One electron on the bare nuclei of C₃H₅N (SMILES C#CCN)

The 9 nuclei of C₃H₅N are fixed by this idealized Z-matrix, in bohr and degrees:
C1
C2 C1 2.25
C3 C2 2.75 C1 180
N4 C3 2.75 C2 110
H5 C1 2 C2 180
H6 C3 2.05 C2 110 N4 120
H7 C3 2.05 C2 110 N4 −120
H8 N4 1.95 C3 109 C2 −55
H9 N4 1.95 C3 109 C2 55
One nonrelativistic electron in ℝ³ has H = −½Δ − Σ Zᵢ/rᵢ in atomic units. We enclose the deepest levels of this ion, C₃H₅N²⁹⁺.

Bounds are rounded outwards (lower ones down, upper ones up). Percentages come from the printed numbers.

Near a nucleus Z, the other 8 attract by Φ + U₁ + U₂ + …, where the multipole Uₗ has the angular mean square (Mₗrˡ)²/(2l+1), so M₁ is the field. Its 1s level should be near e = −Z²/2 − Φ. Distances are shown rounded, but all sums use them unrounded.
C1: Φ = 6/2.25 + 6/5 + 7/6.48 + 1/2 + 2×1/6.02 + 2×1/6.44 ≈ 6.090, so e ≈ −24.090. The fields, 1.2 from C2, 0.25 from H5, 0.24 from C3, 0.17 from N4 and 4 more, combine to M₁ = 1.42; M₂ = 0.731 and M₃ = 0.185.
C2: Φ = 6/2.25 + 6/2.75 + 7/4.51 + 1/4.25 + 2×1/3.95 + 2×1/4.83 ≈ 7.558, so e ≈ −25.558. The fields, 1.2 from C1, 0.79 from C3, 0.34 from N4, 0.064 from H6 and 4 more, combine to M₁ = 0.230; M₂ = 0.891 and M₃ = 0.129.
C3: Φ = 6/5 + 6/2.75 + 7/2.75 + 1/7 + 2×1/2.05 + 2×1/3.85 ≈ 7.565, so e ≈ −25.565. The fields, 0.93 from N4, 0.79 from C2, 0.24 from C1, 0.24 from H6 and 4 more, combine to M₁ = 0.957; M₂ = 0.265 and M₃ = 0.268.
N4: Φ = 6/6.48 + 6/4.51 + 6/2.75 + 1/8.35 + 2×1/3.93 + 2×1/1.95 ≈ 6.094, so e ≈ −30.594. The fields, 0.79 from C3, 0.30 from C2, 0.26 from H8, 0.26 from H9 and 4 more, combine to M₁ = 1.21; M₂ = 0.260 and M₃ = 0.189.

Cutting space into disjoint balls and their exterior, with Neumann conditions, lowers every level. For a nucleus alone in a ball of radius d, the slopes of hydrogen's regular s and p solutions at Zd give floors, in units of Z²: N (d = 0.8) has its first two levels above −0.503×49 and −0.181×49; C (d = 0.9) has its first two levels above −0.504×36 and −0.183×36; H (d = 0.6) has no level under −2.557. In C2's ball the others attract by at most Σ Z/(distance − 0.9) ≈ 6/1.35 + 6/1.85 + 7/3.61 + 1/3.35 + 2×1/3.05 + 2×1/3.93, which rounds up to 11.1. The exterior's potential is harmonic, so it is lowest on some ball's surface. For each ball, here are that attraction, the floors under its first two levels, and the floor under the potential on its surface.
ball | others | first | second | surface
C1 | 8.9 | −27.1 | −15.5 | −15.6
C2, C3 | 11.1 | −29.3 | −17.7 | −17.8
N4 | 8.3 | −33.0 | −17.2 | −17.1
H8 (the worst H) | 10.5 | −13.1 | – | −12.2
So at most 4 levels lie under ρ = −17.8, set by C2's surface, and the ground energy is at least −33, against −450 for the united atom.

With that count, Temple's lower bound lies about σ²/(−17.8 − e) under the energy of a trial function with variance σ². A plain 1s has σ² ≈ M₁²/Z² + 9M₂²/2Z⁴ + 45M₃²/Z⁶. The factor 1 + Σ Uₗ(1/(lZ²) + r/((l+1)Z)), over l ≤ L, cancels those multipoles and gains about 9M₁²/4Z⁴ + 15M₂²/2Z⁶ + 525M₃²/8Z⁸.
C1: σ² ≈ 1.42²/36 + 0.731²/288 + 0.185²/1037 ≈ 0.058, and with every remainder bounded it is at most 0.059, costing 0.059/6.29 = 0.0094. Polarizing gains 0.0035 + 8.6×10⁻⁵ + 1.3×10⁻⁶, and leaves σ² ≤ 0.0028, 0.00026, 0.00019 for L = 1, 2, 3.
C2: σ² ≈ 0.230²/36 + 0.891²/288 + 0.129²/1037 ≈ 0.0042, and with every remainder bounded it is at most 0.0044, costing 0.0044/7.76 = 0.00057. Polarizing gains 9.2×10⁻⁵ + 0.00013 + 6.5×10⁻⁷, and leaves σ² ≤ 0.0029, 4.7×10⁻⁵, 2.7×10⁻⁵ for L = 1, 2, 3.
C3: σ² ≈ 0.957²/36 + 0.265²/288 + 0.268²/1037 ≈ 0.026, and with every remainder bounded it is at most 0.027, costing 0.027/7.77 = 0.0035. Polarizing gains 0.0016 + 1.1×10⁻⁵ + 2.8×10⁻⁶, and leaves σ² ≤ 0.00039, 0.00013, 3.5×10⁻⁵ for L = 1, 2, 3.
N4: σ² ≈ 1.21²/49 + 0.260²/534 + 0.189²/2614 ≈ 0.030, and with every remainder bounded it is at most 0.031, costing 0.031/12.8 = 0.0024. Polarizing gains 0.0014 + 4.3×10⁻⁶ + 4.1×10⁻⁷, and leaves σ² ≤ 0.00021, 3.6×10⁻⁵, 1.9×10⁻⁵ for L = 1, 2, 3.

Lehmann's method treats the 4 functions together: if (H−λ)(H−ρ) is negative on the span of m of them, m levels lie between λ and ρ. Terms between sites are bounded by Cauchy–Schwarz. This and Ritz's upper bounds take 0.5 s of interval arithmetic. The table has each level's enclosure without polarization, its widths before rounding as L grows, and the best enclosure.
level | near | L=0 | widths at L=1, 2, 3 | best | width/Φ
1 | N4 | [−30.5968, −30.5943] | 2×10⁻⁵, 3×10⁻⁶, 1×10⁻⁶ | [−30.595769, −30.595767] | 3×10⁻⁵%
2 | C3 | [−25.5681, −25.5646] | 9×10⁻⁵, 6×10⁻⁵, 5×10⁻⁵ | [−25.56629, −25.56622] | 0.0009%
3 | C2 | [−25.55824, −25.55762] | 0.0004, 5×10⁻⁵, 6×10⁻⁵ | [−25.55790, −25.55784] | 0.0008%
4 | C1 | [−24.0994, −24.0900] | 0.0004, 5×10⁻⁵, 4×10⁻⁵ | [−24.09370, −24.09365] | 0.0008%

The C levels spread over at least 1.47, from C3 up to C1. To more digits C1's e is in [−24.0900237, −24.0900236], so level 4 lies between 0.00362 and 0.00368 below it. The balls' −33 was 7.9% too low.